A particle in a convex heptagon

The vertices are A(1, 0), B(4, 0), C(6, 3), D(3, 4), E(1, 4), F(0, 2) and G(0, 1). Bound the lowest eigenvalue λ of the continuum −∇² with hard walls.

Bounds are rounded outwards (lower ones down, upper ones up), and mean energies are rounded up. Gaps and errors come from the printed bounds.

Each side has a linear function d that vanishes on it, and a point's distance from it is d/|∇d|.

side | function | length | value at (2, 2) | length/distance
AB | d₁ = y | 3 | 2 | 3/2
BC | d₂ = 2y + 12 − 3x | √13 | 10 | 13/10
CD | d₃ = 15 − x − 3y | √10 | 7 | 10/7
DE | d₄ = 4 − y | 2 | 2 | 1
EF | d₅ = 2x + 2 − y | √5 | 4 | 5/4
FG | d₆ = x | 1 | 2 | 1/2
GA | d₇ = x + y − 1 | √2 | 3 | 2/3

The area is S = 18, the perimeter P = 16.418, and the last column adds up to Q = 7.6452. As d₁ + d₄ = 4, the inradius is R ≤ 4/(1 + 1) ≤ 2.000. With j = 2.4048255… the first zero of J₀, the classical inequalities for convex regions give:

name | inequality | bound
Hersch | λ ≥ (π/2R)² | 0.6168
Makai | λ ≥ (πP/4S)² | 0.5131
Faber–Krahn | λ ≥ πj²/S | 1.009
Pólya–Szegő | λ ≤ j²Q/2S | 1.229
Pólya | λ ≤ (πP/2S)² | 2.053

Next, |∇ψ|² = (1/10)(∂xψ + 3∂yψ)² + (1/10)(3∂xψ − ∂yψ)². The longest chords in these directions are (4/3)×(1, 3) (between D and (5/3, 0)) and (17/11)×(3, −1) (between E and (62/11, 27/11)). On a chord t×v, the squared derivative along v costs at least π²/t², so λ ≥ π²(9/160 + 121/2890) ≥ 0.9683.

Barta's bound is the infimum of −∇²φ/φ for a positive φ. With φ = d₁^0.4 d₂^0.8 d₃ d₅^0.9 d₇^0.7 that ratio is

0.24/d₁² + 2.08/d₂² + 0.45/d₅² + 0.42/d₇² − 1.28/(d₁d₂) + 2.4/(d₁d₃) + 0.72/(d₁d₅) − 0.56/(d₁d₇) + 4.8/(d₂d₃) + 11.52/(d₂d₅) + 1.12/(d₂d₇) − 1.8/(d₃d₅) + 5.6/(d₃d₇) − 1.26/(d₅d₇).

Exact Bernstein coefficients on 13 triangles show it to be at least 0.747. At (2.2, 2), where d = (2, 9.4, 6.8, 2, 4.4, 2.2, 3.2), it is 0.7491. This bound is below Faber–Krahn's.

Crouzeix–Raviart elements prove λ₂ ≥ 2.37, so Temple's bound is mean − variance/(2.37 − mean). The trial states are d₁d₂d₃d₄d₅d₆d₇ times a polynomial. The mean energy and variance below belong to the polynomial that is best for Temple, and Rayleigh's upper bound has its own.

degree | terms | mean | variance | Temple | Rayleigh | gap/Rayleigh | time
0 | 1 | 1.456 | 1.34 | no bound | 1.456 | – | 9 ms
1 | 3 | 1.258 | 0.724 | 0.606 | 1.218 | 50% | 10 ms
2 | 6 | 1.261 | 0.637 | 0.686 | 1.151 | 40% | 10 ms
4 | 15 | 1.284 | 0.562 | 0.766 | 1.111 | 31% | 20 ms
6 | 28 | 1.278 | 0.495 | 0.824 | 1.099 | 25% | 30 ms
8 | 45 | 1.267 | 0.438 | 0.869 | 1.0949 | 21% | 60 ms

Lehmann–Goerisch with 881 quintic finite-element functions gives 1.091759 ≤ λ ≤ 1.091761. Measured from the latter, Temple's error at degree 8 is about 71 times Rayleigh's. At D, with 161.6°, ψ grows as r^1.11, but these polynomials as r².